Can H₇⁶⁺ as a piece of the body-centred cubic lattice hold together at any size?

Nuclei 1–7, each of charge 1, are fixed at (0,1,1), (1,0,0), (1,0,2), (2,1,1), (3,2,0), (3,2,2) and (4,1,1), in units of a/√3. An electron in ℝ³, at distances r₁, …, r₇ from them, has H = −½Δ − 1/r₁ − … − 1/r₇ in atomic units. Does its ground energy E(a), plus the nuclear repulsion, ever fall below hydrogen's −0.5? If the charges are multiplied by t, below which t* does some size fall under the scaled atom's −0.5t²?

Bounds are rounded outwards (lower ones down, upper ones up), with coefficients of −1/a² rounded up and sizes after "up to" rounded down. The gap comes from the printed bounds.

The point group C₂h makes the sites within {1,7} and {2,3,5,6} equivalent. The repulsion is u/a with u = 8/1 + 4/1.15 + 2/1.63 + 4/1.91 + 2/2 + 1/2.31, which with exact distances is between 16.2 and 16.3. So H₇⁶⁺ can be bound only where B = a(−0.5 − E) exceeds u.

Large a. For any vector field F, ‖∇ψ + Fψ‖² ≥ 0 shows that E is above the least value of W = potential + ½div F − ½F². Take F radial, of size Z(1 − r²/(0.5a)²), within 0.5a of each nucleus Z, and zero elsewhere. There the other charges Z′, at distances xa, attract by at most Φ/a + Gr/a², with Φ = Σ Z′/x and G = Σ Z′/(x(x − 0.5)). So W ≥ −Z²/2 − Φ/a − Gr/a² + (Z²r²/2 − 2Zr)/(0.5a)². Minimizing over r leaves −Z²/2 − Φ/a − (2 + 0.25G/Z)²/(0.5a²). Outside, W is harmonic, and it jumps up on leaving a sphere, so it is no lower. With exact distances and Φ and G rounded up, E is above the least of these:
site 1: Φ = 2/1 + 1/1.15 + 2/1.91 + 1/2.31 ≈ 4.35 and G = 2/(1×0.5) + 1/(1.15×0.655) + 2/(1.91×1.41) + 1/(2.31×1.81) ≈ 6.31, giving −0.5 − 4.35/a − 25.6/a²;
site 2: Φ = 2/1 + 1/1.15 + 1/1.63 + 1/1.91 + 1/2 ≈ 4.51 and G = 2/(1×0.5) + 1/(1.15×0.655) + 1/(1.63×1.13) + 1/(1.91×1.41) + 1/(2×1.5) ≈ 6.57, giving −0.5 − 4.51/a − 26.6/a²;
site 4: Φ = 4/1 + 2/1.15 ≈ 5.74 and G = 4/(1×0.5) + 2/(1.15×0.655) ≈ 10.65, giving −0.5 − 5.74/a − 43.5/a².

Small a. E rises with a (Lieb–Simon) from the united atom's −24.5, so B ≤ u up to a = 16.2/24 ≥ 0.67. Birman–Schwinger floors carry that on. They keep 3 shells of Sturmians a site, and overstate the attraction by giving all later shells the next one's strength, 1/4:
E(0.67) ≥ −7.77 covers a ≤ 16.2/7.27, so up to 2.2.
E(2.2) ≥ −3.51 covers a ≤ 16.2/3.01, so up to 5.3.
From 5.3 on, the large-a formula gives B ≤ 14.0 ≤ 16.2. So no size of this H₇⁶⁺ is bound. With 1 and 2 shells the steps only get to 2.1 and 4. It takes 2 steps with 3 shells (30 ms) and 2 steps with 4 shells (40 ms).

Charges times t, at size a/t, have t² times the energy and t³ times the repulsion, so t* = sup B/u. (Below it the cluster beats one atom and bare nuclei, though it may still break up in other ways.) The floors below use 11 shells, or where starred Neumann bracketing with a sphere around each nucleus. Between rows E rises, and a²E lies above its chord, being a minimum of functions linear in a. That gives a ceiling on B throughout the stretch from the row before. The last column, from Gaussians, is uncertified.
a | E ≥ | B ≤ | B ≤, throughout | B ≈
0.5 | −9.368 | 4.44 | 4.69 | 4.43
1 | −5.792 | 5.30 | 5.30 | 5.29
1.5 | −4.248 | 5.63 | 5.63 | 5.62
2 | −3.382 | 5.77 | 5.77 | 5.76
2.5 | −2.828 | 5.82 | 5.83 | 5.81
3 | −2.445 | 5.84 | 5.85 | 5.82
4 | −1.957 | 5.83 | 5.87 | 5.79
5 | −1.669 | 5.85 | 5.87 | 5.76
6 | −1.485 | 5.91 | 5.92 | 5.74
8 | −1.279 | 6.24 | 6.24 | 5.73
10 | −1.182 | 6.82 | 6.82 | 5.73
12 | −1.141 | 7.70 | 7.70 | 5.73
15 | −1.044* | 8.16 | 8.16 | 5.73
20 | −0.8843* | 7.69 | 8.18 | 5.73
Beyond 20, the large-a formula gives B ≤ 7.92. At a = 3 a Sturmian trial function has E ≤ −2.431, so B reaches 5.79. The ceiling 8.18 comes from 15 ≤ a ≤ 20, where B is really about 5.73, so most of the slack there is in the floors. So 5.79/16.3 ≤ t* ≤ 8.18/16.2, or t* is in [0.355, 0.505], a gap of 42% of the lower end.